Twelve impenetrable particles of unequal masses

Point particles of masses 2, 2, 3, 2, 3, 2, 2, 2, 2, 3, 3 and 3 keep that order in a hard box of length 1. H = −Σ(1/mᵢ)∂ᵢ², and ψ vanishes at every contact, so this is a billiard in a 12-simplex. Bound its ground energy E, in units of π².

Bounds are rounded outwards (lower ones down, upper ones up). Percentages come from the printed bounds.

Equal masses m are free fermions with E = 650/m, and adding mass lowers E, so 650/3 ≤ E ≤ 325.

Let s₀, …, s₁₂ be the gaps. Their product φ is positive, and its local energy Hφ/φ, whose minimum is a lower bound (Barta), is 1/(s₀s₁) + 1/(s₁s₂) + 2/(3s₂s₃) + 1/(s₃s₄) + 2/(3s₄s₅) + 1/(s₅s₆) + 1/(s₆s₇) + 1/(s₇s₈) + 1/(s₈s₉) + 2/(3s₉s₁₀) + 2/(3s₁₀s₁₁) + 2/(3s₁₁s₁₂). Apply AM–GM with the weights (8, 6, 5, 7, 5, 6, 6, 6, 6, 5, 5, 7)/72. The resulting monomial is least at s = (8, 14, 11, 12, 12, 11, 12, 12, 12, 11, 10, 12, 7)/144, so π²E ≥ 8×72³/(7⁷·8⁸·10¹⁰·11³³·12¹⁰²·14²¹·15²⁰·16⁸·21⁷)^(1/72), or E ≥ 169.7.

Dropping the kinetic energy of every (k + 1)-th particle turns it into a wall that may stand anywhere. A block between walls costs e/length², and by Hölder the blocks together cost at least (Σ∛e)³. Unequal blocks are triangles and tetrahedra, certified by finite elements. Their e and all cube roots are rounded down.

k | frozen particles | blocks' masses and e | cost
1 | 1, 3, 5, 7, 9, 11 | (2) 1/2; (2) 1/2; (2) 1/2; (2) 1/2; (3) 1/3; (3) 1/3 | (0.793 + 0.793 + 0.793 + 0.793 + 0.693 + 0.693)³ ≥ 94.69
1 | 2, 4, 6, 8, 10, 12 | (2) 1/2; (3) 1/3; (3) 1/3; (2) 1/2; (2) 1/2; (3) 1/3 | (0.793 + 0.693 + 0.693 + 0.793 + 0.793 + 0.693)³ ≥ 88.59
2 | 1, 4, 7, 10 | (2, 3) 2.062; (3, 2) 2.062; (2, 2) 5/2; (3, 3) 5/3 | (1.272 + 1.272 + 1.357 + 1.185)³ ≥ 131.5
2 | 2, 5, 8, 11 | (2) 1/2; (3, 2) 2.062; (2, 2) 5/2; (2, 3) 2.062; (3) 1/3 | (0.793 + 1.272 + 1.357 + 1.272 + 0.693)³ ≥ 156.3
2 | 3, 6, 9, 12 | (2, 2) 5/2; (2, 3) 2.062; (2, 2) 5/2; (3, 3) 5/3 | (1.357 + 1.272 + 1.357 + 1.185)³ ≥ 138.2
3 | 1, 5, 9 | (2, 3, 2) 6.265; (2, 2, 2) 7; (3, 3, 3) 14/3 | (1.843 + 1.912 + 1.671)³ ≥ 159.7
3 | 2, 6, 10 | (2) 1/2; (3, 2, 3) 5.325; (2, 2, 2) 7; (3, 3) 5/3 | (0.793 + 1.746 + 1.912 + 1.185)³ ≥ 179.0
3 | 3, 7, 11 | (2, 2) 5/2; (2, 3, 2) 6.265; (2, 2, 3) 6.125; (3) 1/3 | (1.357 + 1.843 + 1.829 + 0.693)³ ≥ 187.3
3 | 4, 8, 12 | (2, 2, 3) 6.125; (3, 2, 2) 6.125; (2, 3, 3) 5.427 | (1.829 + 1.829 + 1.757)³ ≥ 158.7

Each particle moves in k of its k + 1 rows, so E ≥ 94.69 + 88.59 ≥ 183.2, E ≥ (131.5 + 156.3 + 138.2)/2 ≥ 213.0 and E ≥ (159.7 + 179.0 + 187.3 + 158.7)/3 ≥ 228.2. From above, try Πsᵃ, with a power a for each gap.

gap | adjacent Σ1/m | a | Σ(1/m)/(2a − 1) | mean s
s₀ | 1/2 | 5/4 | 1/3 | 3.5/49.5 = 0.071
s₁ | 1/2 + 1/2 = 1 | 3/2 | 1/2 | 4/49.5 = 0.081
s₂ | 1/2 + 1/3 = 5/6 | 3/2 | 5/12 | 4/49.5 = 0.081
s₃ | 1/3 + 1/2 = 5/6 | 3/2 | 5/12 | 4/49.5 = 0.081
s₄ | 1/2 + 1/3 = 5/6 | 3/2 | 5/12 | 4/49.5 = 0.081
s₅ | 1/3 + 1/2 = 5/6 | 3/2 | 5/12 | 4/49.5 = 0.081
s₆ | 1/2 + 1/2 = 1 | 3/2 | 1/2 | 4/49.5 = 0.081
s₇ | 1/2 + 1/2 = 1 | 3/2 | 1/2 | 4/49.5 = 0.081
s₈ | 1/2 + 1/2 = 1 | 3/2 | 1/2 | 4/49.5 = 0.081
s₉ | 1/2 + 1/3 = 5/6 | 3/2 | 5/12 | 4/49.5 = 0.081
s₁₀ | 1/3 + 1/3 = 2/3 | 5/4 | 4/9 | 3.5/49.5 = 0.071
s₁₁ | 1/3 + 1/3 = 2/3 | 5/4 | 4/9 | 3.5/49.5 = 0.071
s₁₂ | 1/3 | 1 | 1/3 | 3/49.5 = 0.061

With Σ(2a + 1) = 49.5 and the fourth column's sum, Dirichlet's integral gives π²E ≤ 48.5×47.5×(203/36)/4. A polynomial factor improves on it:

degree | terms | E ≤ | excess over 228.2 | time
0 | 1 | 329.1 | 44% | 8 ms
1 | 13 | 327.6 | 44% | 6 ms
2 | 91 | 302.8 | 33% | 20 ms
3 | 455 | 297.2 | 30% | 0.6 s

So 228.2 ≤ E ≤ 297.2, where the lower bound is that of k = 3. The last trial state has the mean gaps (0.066, 0.083, 0.079, 0.079, 0.079, 0.079, 0.084, 0.084, 0.084, 0.080, 0.073, 0.072, 0.058).